Enclosing the natural occupation numbers of 1,4-naphthoquinone

1,4-Naphthoquinone, C₁₀H₆O₂, has the SMILES O=C1C=CC(=O)c2ccccc12, whose order numbers its heavy atoms. It is held planar, with these (y, z) in Å and their images under y → −y: O1 (2.69, 1.27), C2 (1.46, 1.24), C3 (0.67, 2.49), C7 (−0.70, −0.05), C8 (−1.40, −1.26), C9 (−0.70, −2.47). Hydrogens lie on the outer bisectors, with C–H = 1.09 Å. Ĥ is the Coulomb Hamiltonian of 8 of its 12 valence π electrons (74 electrons in all are frozen) in 8 orbitals: π₃² π₄² π₅² π₆² of Hartree–Fock (RHF) in 6-31G, and the lowest 4 of the 6 virtual π combinations closest to the STO-3G space. Its rounded integrals define a finite-basis problem, not the continuum one. Energies are in mEh, with totals counted from E(RHF) = −531.686 Eh. The Fock levels are π₃ −511 (16% each on C10 and C9), π₄ −405 (36% each on C3 and C4), π₅ −367 (24% each on C10 and C9), π₆ −360 (31% each on C11 and C8), π₇ 65 (15% each on O1 and O6), π₈ 175 (25% each on C11 and C8), π₉ 204 and π₁₀ 277 (22% each on C2 and C5). Percentages are uncertified weights of orbitals on atoms and, below, of vectors in excitations i → a of the RHF determinant (only the largest are listed).

ψ is the lowest of 900 ¹A₁ states (in C₂v), and n₁ ≥ … ≥ n₈ are the eigenvalues of its spin-summed one-electron density matrix. Given sharp floors L under its energy and β under the next level, bound them from the energies E and occupations of trial states φ: configuration interaction truncated by excitation rank. Bounds are rounded outwards. Widths are taken from the printed bounds; other table entries, intermediate steps and diagnostics use unrounded values.

As an exception, sums of occupations come from their rounded bounds. The margin (±) from Weyl's inequality is rounded up.

The second ¹A₁ level (74% π₆ → π₇), rounded down, is β = 188. A verified Cholesky factorization of Ĥ − β plus a rank-one term proves that only ψ lies below it (this step needs the whole matrix, and is not timed below). A converged Temple bound gives L ≈ −51.4131. By Eckart, the angle between φ and ψ has sin²θ ≤ (E − L)/(β − L). Half of any orbital's occupation is a probability, sin²α, and no measurement separates two states by more than their angle, so α moves by at most θ. By min–max this holds for each n_k.

CISD lies 2.7002 above L, so θ ≤ arcsin √(2.7002/239.413) ≈ 0.1065. Its n₅ = 0.0438 has α = 0.1486, so ψ's lies between 2 sin²(0.1486 − θ) and 2 sin²(0.1486 + θ), in [0.003, 0.128]. Its n₄ = 1.9576 has α = 1.4246, so ψ's lies between 2 sin²(1.4246 − θ) and 2 sin²(1.4246 + θ), in [1.875, 1.997]. Weyl's inequality with the trace distance gives only n₅ = 0.0438 ± 0.213, which does not even prove it positive. The last column divides by the uncertified true n₅ = 0.0519.
φ | dimension | ms to find φ | E − L | θ ≤ | true θ (uncertified) | n₄ of φ | of ψ | n₅ of φ | of ψ | width/n₅
RHF | 1 | <0.1 | 51.4 | 0.482 | 0.27 | 2 | [1.570, 2] | 0 | [0, 0.430] | 8.3
CISD | 81 | 0.5 | 2.70 | 0.107 | 0.048 | 1.9576 | [1.875, 1.997] | 0.0438 | [0.003, 0.128] | 2.4
CISDT | 289 | 3 | 2.04 | 0.0925 | 0.041 | 1.9561 | [1.885, 1.994] | 0.0457 | [0.007, 0.117] | 2.1
CISDTQ | 611 | 22 | 0.0436 | 0.0135 | 0.0047 | 1.9502 | [1.941, 1.959] | 0.0517 | [0.043, 0.061] | 0.35
CISDTQ5 | 819 | 50 | 0.0217 | 0.00952 | 0.0033 | 1.9501 | [1.944, 1.956] | 0.0518 | [0.045, 0.059] | 0.27
CISDTQ56 | 891 | 54 | 4.41×10⁻⁵ | 0.000430 | 0.00012 | 1.9500 | [1.94975, 1.95030] | 0.0519 | [0.05165, 0.05221] | 0.011

With CISDTQ56's θ ≤ 0.000430:
occupation | φ's natural orbital | in φ | α | in ψ
n₁ | 100% π₃ | 1.99191 | 1.50716 | [1.99180, 1.99202]
n₂ | 50% π₄ | 1.96187 | 1.43227 | [1.96163, 1.96210]
n₃ | 100% π₆ | 1.95090 | 1.41346 | [1.95063, 1.95117]
n₄ | 50% π₄ | 1.95003 | 1.41206 | [1.94975, 1.95030]
n₅ | 92% π₇ | 0.05193 | 0.16184 | [0.05165, 0.05221]
n₆ | 81% π₈ | 0.04849 | 0.15634 | [0.04822, 0.04875]
n₇ | 92% π₉ | 0.03985 | 0.14163 | [0.03961, 0.04010]
n₈ | 81% π₁₀ | 0.00503 | 0.05019 | [0.00494, 0.00513]

The weak occupations, from n₅ on, add up to [0.1444, 0.1462], while 8 less the others gives [0.1444, 0.1462]. Between 0.02 and 1.98, a common rule for choosing active orbitals, lie n₂ to n₇, and provably no others. Lowering L by 0.1 would widen n₅ to [0.039, 0.066], by 1 to [0.018, 0.101] and by 10 to [0, 0.253].